Casimir bounds for Ni₄Cr₃ as a 7-site fragment of the face-centred cubic lattice

Sites 1, 2, 5 are Cr³⁺ (s = 3/2); sites 3, 4, 6, 7 are Ni²⁺ (s = 1). H = Σ J Sᵢ·Sⱼ over 10 bonds (model values, cm⁻¹):
J = 16 on 2–3, 2–4, 2–6, 2–7
J = 10 on 1–2, 1–5
J = 4 on 3–7, 4–6, 4–7, 6–7
Bound E₀, the lowest of its 5184 energies, by splitting H into solvable pieces.

Bounds are rounded outwards (lower ones down, upper ones up). Gaps, the slack and its shares come from the printed numbers.

If H is a sum of pieces, E₀ is at least the sum of their lowest eigenvalues. S(A) sums the spins on the sites A, so S(A)² = Σ s(s+1) + 2Σ Sᵢ·Sⱼ. Two such spins of sizes a and b, coupled to c (written a ⊗ b → c), have S(A)·S(B) = [c(c+1) − a(a+1) − b(b+1)]/2. Images are under (4 6).

Minimizing each bond, E₀ ≥ −2×10×(3/2)×(3/2 + 1) − 4×16×1×(3/2 + 1) − 4×4×1×(1 + 1) = −267. That would need S₂·S(1,3,4,6,7) = −3.75 − 4×2.5 = −13.75, below its minimum −9.75.

A star is a site with some of its neighbours. A linear program shares the couplings among stars:
  14 S₂·S(3,4,6,7) ≥ −14×(3/2)×(4 + 1) = −105
  2 S₇·S(2,3,4,6) ≥ −2×1×(9/2 + 1) = −11
  2 S₄·S(2,6,7) ≥ −2×1×(7/2 + 1) = −9; likewise S₆·S(2,4,7)
  10 S₁·S(2,5) ≥ −10×(3/2)×(3 + 1) = −60
  2 S₃·S(2,7) ≥ −2×1×(5/2 + 1) = −7
Pairs in several pieces get their full J: 14 + 2 = 16 on 2–3, 2–4, 2–7; 2×2 = 4 on 3–7, 4–6, 4–7 (and pairs equivalent by symmetry). So E₀ ≥ −105 − 11 − 2×9 − 60 − 7 = −201. No weights do better: ⟨Sᵢ·Sⱼ⟩ = −2.25 on 1–2; −3.75 on 1–5; −2.5 on 2–3; −1.5 on 2–4, 2–6; −2 on 2–7; −1 on 3–7; −1.75 on 4–6; −1.25 on 4–7, 6–7 obeys all such inequalities at this energy. But it makes S(2,4,6,7)² = 9.75 + 2×(−2×1.5 − 2 − 1.75 − 2×1.25) = −8.75, below its minimum 0.75.

Adding triangles and tetrahedra:
  8 S₂·S(3,4,6,7) ≥ −8×(3/2)×(4 + 1) = −60
  4 S₂·S(3,4,6) ≥ −4×(3/2)×(3 + 1) = −24
  2 S(2,4,6,7)² ≥ 2×(1/2)×(3/2) = 1.5
  10 S₁·S(2,5) ≥ −10×(3/2)×(3 + 1) = −60
  2 S(2,3,7)² ≥ 2×(1/2)×(3/2) = 1.5
Pairs in several pieces get their full J: 8 + 2×4 = 16 on 2–3, 2–4, 2–7. Subtract the squares' s(s+1) terms, 4×3.75 + 10×2 = 35. So E₀ ≥ −60 − 24 + 1.5 − 60 + 1.5 − 35 = −176. Bicliques such as S(2,7)·S(3,4,6) gain nothing.

S(A)², S(B)² and S(A)·S(B) commute, so mixed pieces are solvable too, bonded or not:
  16 S₂·S(3,4,6,7) + 2 S(3,4,6,7)² is least at 3/2 ⊗ 4 → 5/2: 16×(−7.5) + 2×20 = −80
  10 S₁·S(2,5) ≥ −10×(3/2)×(3 + 1) = −60
  −4 S₃·S₄ ≥ −4×1×1 = −4; likewise S₃·S₆
Pairs in several pieces get their full J: 4 − 4 = 0 on 3–4 (and pairs equivalent by symmetry). Subtract the squares' s(s+1) terms, 8×2 = 16. So E₀ ≥ −80 − 60 − 2×4 − 16 = −164.

Any state's mean energy bounds E₀ from above. A collinear state with 2, 5 down frustrates 3–7, 4–6, 4–7, 6–7 and gives −4×24 − 2×22.5 + 4×4 = −125. In a coupled state Sᵢ acts as gᵢS(A) (projection theorem), with g = 1 at first. Joining A to B adds the energy K times the product S(A)·S(B), where K = Σ J gᵢgⱼ over the bonds between them:
  Align S(1,3,4,6) to 9/2: g = 2/9 for s = 1 and 1/3 for s = 3/2, inner bonds 4×1 = 4.
  S(1,3,4,6) with S₅, 9/2 ⊗ 3/2 → 3: product (12 − 24.75 − 3.75)/2 = −8.25, K = 10×(1/3) = 10/3, energy −27.5; g scales by (24.75 − 8.25)/12 = 11/8 and −3/8.
  S(1,3,4,5,6) with S₇, 3 ⊗ 1 → 4: product (20 − 12 − 2)/2 = 3, K = 3×4×(11/36) = 11/3, energy 11; g scales by (12 + 3)/20 = 3/4 and 1/4.
  S(1,3…7) with S₂, 4 ⊗ 3/2 → 5/2: product (8.75 − 20 − 3.75)/2 = −7.5, K = 10×(11/32) + 3×16×(11/48) + 16×(1/4) = 18.4375, energy −4425/32.
So E₀ ≤ 4 − 27.5 + 11 − 4425/32 = −4825/32, with S = 5/2.

method | certified E₀ | relative gap to −155.82
10 bonds | ≥ −267.00 | 71%
+ 47 stars | ≥ −201.00 | 29%
+ 6 triangles and tetrahedra | ≥ −176.00 | 13%
+ 6 bicliques | ≥ −176.00 | 13%
4 pieces as above | ≥ −164.00 | 5.2%
SDP, ⟨O†O⟩ ≥ 0 for O linear in the spins (16 moments, <0.1 s) | ≥ −218.28 | 40%
SDP, O quadratic (167 moments, <0.1 s) | ≥ −156.15 | 0.21%
collinear | ≤ −125.00 | 20%
coupled | ≤ −150.78 | 3.2%
diagonalization (blocks ≤ 181, <0.1 s) | −155.83 to −155.82 | 0

Uncertified ⟨Sᵢ·Sⱼ⟩, averaged over images, in the ground state (coupled state in brackets): −2.14 (−2.58) on 1–2, −3.32 (−2.75) on 1–5, −1.83 (−1.72) on 2–3, −1.83 (−1.72) on 2–4, −1.83 (−1.88) on 2–7, 1.00 (0.92) on 3–7, 1.00 (1.00) on 4–6, 1.00 (0.92) on 4–7. The last split's slack, −155.82 + 164 = 8.18, divides among its pieces by how far their means in that state (from unrounded correlations) exceed their minima:
piece | mean | minimum | share with images
10 S₁·S(2,5) | −54.62 | −60 | 66%
16 S₂·S(3,4,6,7) + 2 S(3,4,6,7)² | −77.2 | −80 | 34%
−4 S₃·S₄ | −4 | −4 | 0%

Diagonalization finds S = 5/2 for the ground state. It puts other total spins, led by 3/2, above −147.88, so at least 7.94 cm⁻¹ higher.